Testing six moments of three qubits

X, Y, Z are Pauli matrices. Does any state have these means?
  (a) ⟨X₁⟩ = 0.5, ⟨Y₂Y₃⟩ = 0.1, ⟨Z₂Z₃⟩ = 0.7, ⟨X₁X₂Z₃⟩ = 0.4, ⟨X₁Z₂X₃⟩ = 0.5, ⟨X₁Z₂Z₃⟩ = 0.3
  (b) ⟨X₁⟩ = −0.7, ⟨Y₂Y₃⟩ = 0.7, ⟨Z₂Z₃⟩ = 0.7, ⟨X₁X₂Z₃⟩ = −0.5, ⟨X₁Z₂X₃⟩ = −0.4, ⟨X₁Z₂Z₃⟩ = −0.5
  (c) ⟨X₁⟩ = −0.5, ⟨Y₂Y₃⟩ = −1, ⟨Z₂Z₃⟩ = −0.3, ⟨X₁X₂Z₃⟩ = −0.3, ⟨X₁Z₂X₃⟩ = 0.5, ⟨X₁Z₂Z₃⟩ = 0.6
  (d) ⟨X₁⟩ = 0.2, ⟨Y₂Y₃⟩ = 0.3, ⟨Z₂Z₃⟩ = −1, ⟨X₁X₂Z₃⟩ = −0.1, ⟨X₁Z₂X₃⟩ = 0.3, ⟨X₁Z₂Z₃⟩ = −0.4

(a) For A = x₁ + x₂·X₁ + x₃·iX₁Y₂ + x₄·Z₂Z₃ + x₅·iX₁Y₃ with real x, every state has ⟨A†A⟩ = xᵀMx ≥ 0. Here Mᵢⱼ is the real part of ⟨Oᵢ†Oⱼ⟩, for the operators O in A:
  M₁₁ = 1; M₁₂ = ⟨X₁⟩; M₁₃ = 0; M₁₄ = ⟨Z₂Z₃⟩; M₁₅ = 0
  M₂₂ = 1; M₂₃ = 0; M₂₄ = ⟨X₁Z₂Z₃⟩; M₂₅ = 0
  M₃₃ = 1; M₃₄ = ⟨X₁X₂Z₃⟩; M₃₅ = ⟨Y₂Y₃⟩
  M₄₄ = 1; M₄₅ = ⟨X₁Z₂X₃⟩
  M₅₅ = 1
With the given numbers, M = [[1, 0.5, 0, 0.7, 0], [0.5, 1, 0, 0.3, 0], [0, 0, 1, 0.4, 0.1], [0.7, 0.3, 0.4, 1, 0.5], [0, 0, 0.1, 0.5, 1]]. No principal 2 × 2 minor is negative. Completing squares,
  10xᵀMx = (1/10)(10x₁ + 5x₂ + 7x₄)² + (1/30)(15x₂ − x₄)² + (1/10)(10x₃ + 4x₄ + x₅)² + (1/780)(52x₄ + 69x₅)² + (987/260)x₅².

No square has a negative coefficient, which proves nothing by itself. But the means are those of 4|↑↑↑⟩ + |↑↑↓⟩ + |↓↑↑⟩ + |↓↑↓⟩ + |↓↓↑⟩ (with Z = 1 on ↑), of squared norm 20.

(b) With the given numbers, M = [[1, −0.7, 0, 0.7, 0], [−0.7, 1, 0, −0.5, 0], [0, 0, 1, −0.5, 0.7], [0.7, −0.5, −0.5, 1, −0.4], [0, 0, 0.7, −0.4, 1]]. Completing squares,
  10xᵀMx = (1/10)(10x₁ − 7x₂ + 7x₄)² + (1/510)(51x₂ − x₄)² + (1/10)(10x₃ − 5x₄ + 7x₅)² + (1/510)(−5x₄ + 51x₅)² + (130/51)x₄².

The means pass, and are those of 2|↑↑↑⟩ + |↑↓↑⟩ − 3|↓↑↑⟩ − |↓↑↓⟩ − |↓↓↑⟩ + 2|↓↓↓⟩, of squared norm 20.

(c) With the given numbers, M = [[1, −0.5, 0, −0.3, 0], [−0.5, 1, 0, 0.6, 0], [0, 0, 1, −0.3, −1], [−0.3, 0.6, −0.3, 1, 0.5], [0, 0, −1, 0.5, 1]]. Completing squares,
  10xᵀMx = (5/2)(−2x₃ + x₄ + 2x₅)² + (1/10)(10x₁ − 5x₂ − 3x₄)² + (3/10)(5x₂ + 3x₄)² + (1/390)(20x₃ + 39x₄)² − (40/39)x₃².

The squared forms are independent, so a negative coefficient makes xᵀMx negative for some x, and no state has these means. For example, A = X₁ + 3iX₁Y₂ − Z₂Z₃ + 3iX₁Y₃ demands 20 − 2⟨X₁Z₂Z₃⟩ − 6⟨X₁X₂Z₃⟩ + 18⟨Y₂Y₃⟩ − 6⟨X₁Z₂X₃⟩ ≥ 0, but 20 − 2·0.6 − 6·(−0.3) + 18·(−1) − 6·0.5 = −0.4.

(d) With the given numbers, M = [[1, 0.2, 0, −1, 0], [0.2, 1, 0, −0.4, 0], [0, 0, 1, −0.1, 0.3], [−1, −0.4, −0.1, 1, 0.3], [0, 0, 0.3, 0.3, 1]]. Completing squares,
  10xᵀMx = (2/5)(5x₁ + x₂ − 5x₄)² + (1/60)(24x₂ − 5x₄)² + (1/10)(10x₃ − x₄ + 3x₅)² + (1/910)(33x₄ + 91x₅)² − (1871/1092)x₄².

No state has these means: A = 2 + 2Z₂Z₃ − iX₁Y₃ demands 9 + 8⟨Z₂Z₃⟩ − 4⟨X₁Z₂X₃⟩ ≥ 0, but 9 + 8·(−1) − 4·0.3 = −0.2.